Finite-size gap criteria for an AKLT chain with biaxial anisotropy

On an infinite chain with the Cartesian spin-1 states |x⟩, |y⟩, |z⟩, Ω has amplitudes ⋯A(s₁)A(s₂)⋯, where
A(x) = [[0,1], [1,0]]
A(y) = [[0,2], [−2,0]]
A(z) = [[6,0], [0,−6]]
In H = Σhᵢ, each h projects 2 adjacent sites on the kernel of their density matrix in Ω. Bound the bulk gap Δ.

All bounds are rounded outwards (lower ones down, upper ones up). The percentage width comes from the printed bounds, as does the factor after “at least”, which is rounded down.

The entries of A(s₁)A(s₂) give the 2-site states that occur in Ω:
(1,1): |xx⟩ − 2|xy⟩ + 2|yx⟩ − 4|yy⟩ + 36|zz⟩
(1,2): −6|xz⟩ − 12|yz⟩ + 6|zx⟩ + 12|zy⟩
(2,1): 6|xz⟩ − 12|yz⟩ − 6|zx⟩ + 12|zy⟩
(2,2): |xx⟩ + 2|xy⟩ − 2|yx⟩ − 4|yy⟩ + 36|zz⟩
They span 4 of 9 dimensions. Products of length 2 span all 2×2 matrices and 3 sites have exactly 4 zero-energy states. So on any longer stretch those differ only by their end indices, and Ω is the infinite chain's only one. The range of h is the orthogonal complement, spanned by these vectors:
4|xx⟩ + |yy⟩; 4|xx⟩ − 8|yy⟩ − |zz⟩
|xy⟩ + |yx⟩
|xz⟩ + |zx⟩
|yz⟩ + |zy⟩

H² is H plus anticommutators, and only those of overlapping terms can be negative. Projectors obey {h₁,h₂} ≥ −c(h₁ + h₂), where c² is the largest eigenvalue x < 1 of h₁h₂. Its distinct blocks with such an x above 0:
On the 7 states connected to |xxx⟩ h₁ and h₂ have ranks 4 and 4; (6895876x − 1718721)(4x − 1)(x − 1)² = 0; x = 1/4
On the 7 states connected to |xxy⟩ h₁ and h₂ have ranks 4 and 4; (6895876x − 1640961)(4x − 1)(x − 1)² = 0; x = 1/4
On the 7 states connected to |xxz⟩ h₁ and h₂ have ranks 4 and 4; (6895876x − 1635841)(4x − 1)(x − 1)² = 0; x = 1/4
On the 6 states connected to |xyz⟩ h₁ and h₂ have ranks 3 and 3; (4x − 1)²(x − 1) = 0; x = 1/4
So c ≤ 1/2: H² ≥ (1 − 2c)H just fails.

Finite-size criteria. Let εₘ be the least nonzero level of m consecutive terms. Here ε₂ ≥ 1/2, so for weights wⱼ the translates of (Σwⱼhⱼ)² sum to at least ε₂(Σwⱼ)²H/2, by Cauchy–Schwarz. That sum counts the products of terms n apart with weight qₙ = Σwⱼwⱼ₊ₙ. Compared with q₁H², it lacks only products of commuting terms, which are ≥ 0, and h² = h bounds its excess.
Knabe's flat weights: w = (1, 1), q = (2, 1), so H² + H ≥ (2²/2)·1/2H, which is empty unless ε₂ > 1/2.

The transfer map E(X) = ΣA(s)XA(s)ᵀ is [[36,5], [5,36]] on X₁₁,X₂₂ and [[−36,−3], [−3,−36]] on X₁₂,X₂₁. From (x + 39)(x + 33)(x − 31)(x − 41) = 0 its top eigenvalue is λ = 41, with left eigenvector L = diag(1, 1) and right R = diag(1, 1). The next in modulus is −39, so the correlation length is 20.0.

One site has density matrix [[1,0,0], [0,4,0], [0,0,36]]/41. A single mode Σₓe^(ikx)(Oₓ − ⟨O⟩)Ω is orthogonal to Ω, so Δ is at most its energy f/S, where f and S are the Fourier sums over all x of ⟨O₀†HOₓ⟩ and of the connected Cₓ = ⟨O₀†Oₓ⟩. Cₓ and S come from unrounded values. Leaving out each O that repeats a bound:
O | ⟨O⟩ | C₀, C₁, C₂ | f | k | S | Δ ≤
|x⟩⟨x| | 1/41 | 40/1681, 0, 0 | 0.024984 − 0.022606 cos k | 0 | 40/1681 | 0.1000
|x⟩⟨y| | 0 | 4/41, −4/1681, −0.00180 | 220576/2207153 − (178560/2207153) cos k | 0 | 16/205 | 10/41
|x⟩⟨z| | 0 | 36/41, −36/1681, 0.0172 | 0.8994 + 0.6425 cos k | π | 45/41 | 0.235
|y⟩⟨y| | 4/41 | 148/1681, 0, 0 | 0.10685 − 0.069239 cos k | 0 | 148/1681 | 0.428
|y⟩⟨z| | 0 | 36/41, −144/1681, 0.0815 | 0.9616 + 0.5803 cos k | π | 180/41 | 0.0869
|z⟩⟨x| | 0 | 1/41, −36/1681, 0.0172 | 0.00353 − 0.00234 cos k | π | 10/41 | 0.0241
|z⟩⟨y| | 0 | 4/41, −144/1681, 0.0815 | 0.0141 + 0.00492 cos k | π | 148/41 | 0.00255
|z⟩⟨z| | 36/41 | 180/1681, 0, 0 | 0.127 − 0.0871 cos k | 0 | 180/1681 | 0.373
Optimizing a plane wave of one tensor B that replaces the A's on 1, 2, 3, 4, 5 sites (8, 24, 72, 216, 648 parameters, 1 s) gives Δ ≤ 0.00125, 0.00125, 0.00125, 0.00125, 0.00125 at k = π.

The lower bounds from each length follow, but no length makes a finite-size criterion positive. A semidefinite program also finds a γ for which H² − γH splits into positive m-term pieces and positive distant products, so Δ ≥ γ.
m | largest matrix | εₘ ≥ | unknowns in the program | γ | seconds
2 | 7 | 1/2 | 6 | none | 0.01
3 | 21 | 0.2932 | 78 | 0.000512 | 0.03
4 | 61 | 0.1915 | 780 | 0.000762 | 0.3
5 | 183 | 0.1347 | 7260 | 0.000907 | 62
6 | 547 | 0.0999 | – | not run | 1

So 0.000907 ≤ Δ ≤ 0.00125, a width of 27% of the upper bound. The level ε₆ exceeds Δ by a factor of at least 79.

Multiplying A(x) by t and rebuilding h gives these brackets, from γ on 4 terms and B on 4 sites:
t | correlation length | Δ
1/3 | 180 | 0.00000939 to 0.0000155
1/2 | 80.0 | 0.0000476 to 0.0000782
1 | 20.0 | 0.000762 to 0.00125
2 | 4.98 | 0.0121 to 0.0198
3 | 5.61 | 0.0116 to 0.0157